First hole band in a continuum model of twisted bilayer WS₂ at 3°, with a 2 meV bias

Take a moiré period of 6.1 nm and a mass of 0.4 mₑ, rounded so that a wave p = (h, j), in reciprocal vectors 60° apart, costs 135|p|² = 135(h² + hj + j²) meV. Summing over g = (1, 0), (−1, 1), (0, −1), and with illustrative couplings, one valley's holes see −42 Σ cos(g·r + 90°) + 1 in layer 1 and −42 Σ cos(g·r − 90°) − 1 in layer 2. Tunnelling out of layer 2 multiplies by −24 Σ exp(iq·r), over q = (−1/3, −1/3), (2/3, −1/3), (−1/3, 2/3). Bloch vector k has p = k + G + K in layer 1 and k + G − K in layer 2, with K = (1/3, 1/3). G is any reciprocal vector. With bands E₁(k) ≤ E₂(k) ≤ …, bound the first one's width W and the gap Δ = min E₂ − max E₁, and test whether the band is topological.

Bounds not marked as approximate are rounded outwards (lower ones down, upper ones up), scaled squared distances up and margins down. Percentages and bounds on W and Δ come from the printed numbers.

The potential is at least −110.2 and the tunnelling at most 72 in norm, so H ≥ 135|p|² − 182.2. Using that on the waves beyond a cutoff, in the Schur complement, gives a lower matrix to set against Ritz's. At Γ and ±K, combine each wave with its turns by 120°, which takes (1, 0) to (−1, 1), and by 240°, weighted by 1, ωᵐ and ω²ᵐ, with ω = exp(2πi/3). H conserves this rotation index m, and the waves with |p|² ≤ 1/3 give these small matrices:

k | m | layer: diagonal entry | size of coupling | lowest level ≤ | with more waves
Γ | 0 | 1: 45 + 1 − 42 cos 90° = 46; 2: 45 − 1 − 42 cos 90° = 44 | 48 | −3.0 | [−8.1, −8.0]
Γ | 1 | 1: 45 + 1 − 42 cos 210° ≈ 82.37; 2: 45 − 1 − 42 cos 210° ≈ 80.37 | 24 | 57.4 | [30.7, 30.8]
Γ | 2 | 1: 45 + 1 − 42 cos 330° ≈ 9.63; 2: 45 − 1 − 42 cos 330° ≈ 7.63 | 24 | −15.3 | [−19.1, −19.0]
K | 0 | 1: 45 + 1 − 42 cos 90° = 46; 2: −1 | 24√3 | −25.2 | [−37.8, −37.7]
K | 1 | 1: 45 + 1 − 42 cos 330° ≈ 9.63 | – | 9.7 | [−6.8, −6.7]
K | 2 | 1: 45 + 1 − 42 cos 210° ≈ 82.37 | – | 82.4 | [47.1, 47.2]
−K | 0 | 1: 1; 2: 45 − 1 − 42 cos 90° = 44 | 24√3 | −24.3 | [−36.6, −36.5]
−K | 1 | 2: 45 − 1 − 42 cos 330° ≈ 7.63 | – | 7.7 | [−8.7, −8.6]
−K | 2 | 2: 45 − 1 − 42 cos 210° ≈ 80.37 | – | 80.4 | [46.1, 46.2]

In the whole zone |k| ≤ 1/√3, and one lower matrix serves for all levels below −1 if the omitted waves lie higher:

waves | omitted waves at least | upper − lower for E₁ and E₂ at the corners
24 | 135(√(13/3) − 1/√3)² − 182.2 ≈ 123 | up to about 2.9
42 | 135(√(19/3) − 1/√3)² − 182.2 ≈ 325 | up to about 0.069
72 | 135(√(31/3) − 1/√3)² − 182.2 ≈ 757 | up to about 0.00024

The rotations and a mirror with complex conjugation leave 1/6 of the zone, a triangle with corners Γ = (0, 0), K′ = (2/3, −1/3) and K = (1/3, 1/3) (K′ is equivalent to −K). Cut it into cells, and let μ ≤ E₁ be the lower matrix's least eigenvalue. For any point c, μ − 135|k − c|² is concave in k, so its least value at the corners bounds the whole cell. With rounded entries, four triangles give E₁ ≥ −43.5:

corners | μ there | c | 135 × squared distance to c | least difference
Γ, (1/3, −1/6), (1/6, 1/6) | −19.1, −31.1, −31.8 | (0.24, 0.01) | 8.2, 3.2, 2.5 | −34.3
(1/6, 1/6), (1/3, −1/6), K | −31.8, −31.1, −37.8 | (0.33, 0.13) | 3.0, 11.8, 5.7 | −43.5
(1/3, −1/6), (1/2, 0), K | −31.1, −35.2, −37.8 | (0.33, 0.13) | 11.8, 3.2, 5.7 | −43.5
(1/3, −1/6), K′, (1/2, 0) | −31.1, −36.6, −35.2 | (0.58, −0.19) | 7.6, 2.2, 3.7 | −38.9

From above, freeze each cell's lowest state at its centre. Its energy is convex in k, so the corners prove E₁ ≤ −14.8:

corners | frozen state's energy there
Γ, (1/6, −1/12), (1/6, 1/6) | −14.8, −21.3, −27.5
(1/6, −1/12), (1/3, −1/6), (1/6, 1/6) | −22.8, −27.9, −25.1
(1/6, 1/6), (1/3, −1/6), K | −30.7, −18.9, −32.4
(1/3, −1/6), K′, K | −27.2, −27.5, −18.5

E₂ is bounded from below like E₁, after adding to the lower matrix a large multiple of the projector on the centre's lowest state, which has rank one. Conversely, E₁ ≤ −37.7681 at K, E₁ ≥ −19.0259 at Γ and E₂ ≤ −10.5964 at (33/64, −1/32), found by the bisection below, so Δ ≤ 8.4295 and W ≥ 18.7422. The slack is the distance to that, as a share of it. Now bisect the worst cell repeatedly, each half keeping its parent's bound if that is better. Here the corner values and distances aren't rounded.

triangles, at most | min E₁ ≥ | max E₁ ≤ | min E₂ ≥ | W ≤ | slack | time
4 | −43.2 | −14.8 | −20.2 | 28.4 | 52% | 0.2 s
16 | −37.822 | −19.016 | −11.761 | 18.806 | 0.34% | 0.7 s
64 | −37.7683 | −19.0164 | −10.6004 | 18.7519 | 0.052% | 2.3 s

So 18.7422 ≤ W ≤ 18.7519 and 8.4160 ≤ Δ ≤ 8.4295 meV. The band is isolated, with Δ/W ≥ 0.44, and has m = 2, 0 and 0 at Γ, K and −K. Up to sign, their sum is the Chern number modulo 3, so it isn't zero.

As the bias (half of which is added to layer 1, and half taken from the last layer) varies from its 2 meV, these are the lowest state's m and the least margin by which it lies below the next:

bias | Γ | K | −K
0 | 2, by 10 | 0, by 29 | 0, by 29
5 | 2, by 11 | 0, by 33 | 0, by 25
15 | 2, by 12 | 0, by 41 | 0, by 18
40 | 2, by 17 | 0, by 61 | 0, by 2.4
80 | 2, by 24 | 0, by 95 | 1, by 15

So bands 1 and 2 touch at −K between 40 and 80.